One electron on the bare nuclei of C₃H₆FNO (SMILES CNC(F)C=O)

The 12 nuclei of C₃H₆FNO are fixed by this idealized Z-matrix, in bohr and degrees:
C1
N2 C1 2.75
C3 N2 2.75 C1 110
F4 C3 2.55 N2 108 C1 −65
C5 C3 2.85 N2 109 C1 175
O6 C5 2.3 C3 125 N2 120
H7 C1 2.05 N2 109 C3 180
H8 C1 2.05 N2 111 C3 −65
H9 C1 2.05 N2 112 C3 60
H10 N2 1.95 C1 108 H7 65
H11 C3 2.05 N2 112 C1 55
H12 C5 2.1 C3 115 N2 −60
One nonrelativistic electron in ℝ³ has H = −½Δ − Σ Zᵢ/rᵢ in atomic units. We enclose the deepest levels of this ion, C₃H₆FNO⁴⁷⁺.

Bounds are rounded outwards (lower ones down, upper ones up). Percentages come from the printed numbers.

Near a nucleus Z, the other 11 attract by Φ + U₁ + U₂ + …, where the multipole Uₗ has the angular mean square (Mₗrˡ)²/(2l+1), so M₁ is the field. Its 1s level should be near e = −Z²/2 − Φ. Distances are shown rounded, but all sums use them unrounded.
C1: Φ = 7/2.75 + 6/4.51 + 9/5.23 + 6/7.01 + 8/8.79 + 3×1/2.05 + 1/3.83 + 1/4.95 + 1/7.70 ≈ 9.421, so e ≈ −27.421. The fields, 0.93 from N2, 0.33 from F4, 0.30 from C3, 0.24 from H7 and 7 more, combine to M₁ = 1.50; M₂ = 0.324 and M₃ = 0.224.
N2: Φ = 2×6/2.75 + 9/4.29 + 6/4.56 + 8/6.39 + 1/3.93 + 1/3.98 + 2×1/3.999 + 1/1.95 + 1/5.19 ≈ 10.741, so e ≈ −35.241. The fields, 0.79 from C1, 0.79 from C3, 0.49 from F4, 0.29 from C5 and 7 more, combine to M₁ = 1.47; M₂ = 0.368 and M₃ = 0.222.
C3: Φ = 6/4.51 + 7/2.75 + 9/2.55 + 6/2.85 + 8/4.58 + 1/6.28 + 1/5.07 + 1/5.03 + 1/3.78 + 1/2.05 + 1/4.19 ≈ 12.807, so e ≈ −30.807. The fields, 1.4 from F4, 0.93 from N2, 0.74 from C5, 0.38 from O6 and 7 more, combine to M₁ = 1.13; M₂ = 0.337 and M₃ = 0.377.
F4: Φ = 6/5.23 + 7/4.29 + 6/2.55 + 6/4.44 + 8/5.08 + 1/7.05 + 1/6.13 + 1/4.68 + 1/4.50 + 1/3.76 + 1/6.31 ≈ 9.223, so e ≈ −49.723. The fields, 0.92 from C3, 0.38 from N2, 0.31 from O6, 0.30 from C5 and 7 more, combine to M₁ = 1.89; M₂ = 0.439 and M₃ = 0.138.
C5: Φ = 6/7.01 + 7/4.56 + 6/2.85 + 9/4.44 + 8/2.3 + 1/8.48 + 1/7.62 + 1/7.70 + 1/4.98 + 1/4.003 + 1/2.1 ≈ 11.308, so e ≈ −29.308. The fields, 1.5 from O6, 0.74 from C3, 0.46 from F4, 0.34 from N2 and 7 more, combine to M₁ = 1.34; M₂ = 0.729 and M₃ = 0.369.
O6: Φ = 6/8.79 + 7/6.39 + 6/4.58 + 9/5.08 + 6/2.3 + 1/10.3 + 1/9.60 + 1/9.11 + 1/6.27 + 1/5.83 + 1/3.81 ≈ 8.373, so e ≈ −40.373. The fields, 1.1 from C5, 0.35 from F4, 0.29 from C3, 0.17 from N2 and 7 more, combine to M₁ = 1.98; M₂ = 0.576 and M₃ = 0.217.

Cutting space into disjoint balls and their exterior, with Neumann conditions, lowers every level. For a nucleus alone in a ball of radius d, the slopes of hydrogen's regular s and p solutions at Zd give floors, in units of Z²: F (d = 1.1) has its first two levels above −0.501×81 and −0.142×81; O (d = 1) has its first two levels above −0.501×64 and −0.159×64; N (d = 0.8) has its first two levels above −0.503×49 and −0.181×49; C (d = 0.8) has its first two levels above −0.509×36 and −0.193×36; H (d = 0.6) has no level under −2.557. In C3's ball the others attract by at most Σ Z/(distance − 0.8) ≈ 6/3.71 + 7/1.95 + 9/1.75 + 6/2.05 + 8/3.78 + 1/5.48 + 1/4.27 + 1/4.23 + 1/2.98 + 1/1.25 + 1/3.39, which rounds up to 17.5. The exterior's potential is harmonic, so it is lowest on some ball's surface. For each ball, here are that attraction, the floors under its first two levels, and the floor under the potential on its surface.
ball | others | first | second | surface
C1 | 12.4 | −30.8 | −19.4 | −19.9
N2 | 14.2 | −38.9 | −23.1 | −23.0
C3 | 17.5 | −35.9 | −24.5 | −25.0
F4 | 13.1 | −53.7 | −24.7 | −21.3
C5 | 15.4 | −33.8 | −22.4 | −22.9
O6 | 11.7 | −43.8 | −21.9 | −19.7
H10 (the worst H) | 15.2 | −17.8 | – | −16.9
So at most 6 levels lie under ρ = −25, set by C3's surface, and the ground energy is at least −53.7, against −1152 for the united atom.

With that count, Temple's lower bound lies about σ²/(−25 − e) under the energy of a trial function with variance σ². A plain 1s has σ² ≈ M₁²/Z² + 9M₂²/2Z⁴ + 45M₃²/Z⁶. The factor 1 + Σ Uₗ(1/(lZ²) + r/((l+1)Z)), over l ≤ L, cancels those multipoles and gains about 9M₁²/4Z⁴ + 15M₂²/2Z⁶ + 525M₃²/8Z⁸.
C1: σ² ≈ 1.50²/36 + 0.324²/288 + 0.224²/1037 ≈ 0.063, and with every remainder bounded it is at most 0.064, costing 0.064/2.42 = 0.026. Polarizing gains 0.0039 + 1.7×10⁻⁵ + 2.0×10⁻⁶, and leaves σ² ≤ 0.00088, 0.00023, 0.00016 for L = 1, 2, 3.
N2: σ² ≈ 1.47²/49 + 0.368²/534 + 0.222²/2614 ≈ 0.044, and with every remainder bounded it is at most 0.045, costing 0.045/10.2 = 0.0044. Polarizing gains 0.0020 + 8.6×10⁻⁶ + 5.6×10⁻⁷, and leaves σ² ≤ 0.00033, 5.9×10⁻⁵, 3.5×10⁻⁵ for L = 1, 2, 3.
C3: σ² ≈ 1.13²/36 + 0.337²/288 + 0.377²/1037 ≈ 0.036, and with every remainder bounded it is at most 0.037, costing 0.037/5.81 = 0.0064. Polarizing gains 0.0022 + 1.8×10⁻⁵ + 5.6×10⁻⁶, and leaves σ² ≤ 0.00058, 0.00024, 6.6×10⁻⁵ for L = 1, 2, 3.
F4: σ² ≈ 1.89²/81 + 0.439²/1458 + 0.138²/11810 ≈ 0.044, and with every remainder bounded it is at most 0.045, costing 0.045/24.7 = 0.0018. Polarizing gains 0.0012 + 2.7×10⁻⁶ + 2.9×10⁻⁸, and leaves σ² ≤ 0.00020, 1.4×10⁻⁵, 1.2×10⁻⁵ for L = 1, 2, 3.
C5: σ² ≈ 1.34²/36 + 0.729²/288 + 0.369²/1037 ≈ 0.052, and with every remainder bounded it is at most 0.053, costing 0.053/4.31 = 0.012. Polarizing gains 0.0031 + 8.5×10⁻⁵ + 5.3×10⁻⁶, and leaves σ² ≤ 0.0022, 0.00031, 0.00013 for L = 1, 2, 3.
O6: σ² ≈ 1.98²/64 + 0.576²/910 + 0.217²/5825 ≈ 0.062, and with every remainder bounded it is at most 0.062, costing 0.062/15.4 = 0.0040. Polarizing gains 0.0022 + 9.5×10⁻⁶ + 1.8×10⁻⁷, and leaves σ² ≤ 0.00056, 5.0×10⁻⁵, 3.8×10⁻⁵ for L = 1, 2, 3.

Lehmann's method treats the 6 functions together: if (H−λ)(H−ρ) is negative on the span of m of them, m levels lie between λ and ρ. Terms between sites are bounded by Cauchy–Schwarz. This and Ritz's upper bounds take 0.8 s of interval arithmetic. The table has each level's enclosure without polarization, its widths before rounding as L grows, and the best enclosure.
level | near | L=0 | widths at L=1, 2, 3 | best | width/Φ
1 | F4 | [−49.7251, −49.7232] | 8×10⁻⁶, 5×10⁻⁷, 4×10⁻⁷ | [−49.7245240, −49.7245235] | 5×10⁻⁶%
2 | O6 | [−40.3766, −40.3725] | 4×10⁻⁵, 3×10⁻⁶, 2×10⁻⁶ | [−40.374738, −40.374735] | 4×10⁻⁵%
3 | N2 | [−35.2456, −35.2412] | 3×10⁻⁵, 5×10⁻⁶, 3×10⁻⁶ | [−35.243250, −35.243246] | 4×10⁻⁵%
4 | C3 | [−30.8129, −30.8065] | 0.0001, 4×10⁻⁵, 1×10⁻⁵ | [−30.80885, −30.80883] | 0.0002%
5 | C5 | [−29.321, −29.308] | 0.0005, 7×10⁻⁵, 3×10⁻⁵ | [−29.31162, −29.31158] | 0.0004%
6 | C1 | [−27.448, −27.421] | 0.0004, 9×10⁻⁵, 6×10⁻⁵ | [−27.42526, −27.42519] | 0.0007%

The C levels spread over at least 3.38, from C3 up to C1. To more digits C1's e is in [−27.4212382, −27.4212381], so level 6 lies between 0.00395 and 0.00403 below it. The balls' −53.7 was 8.0% too low.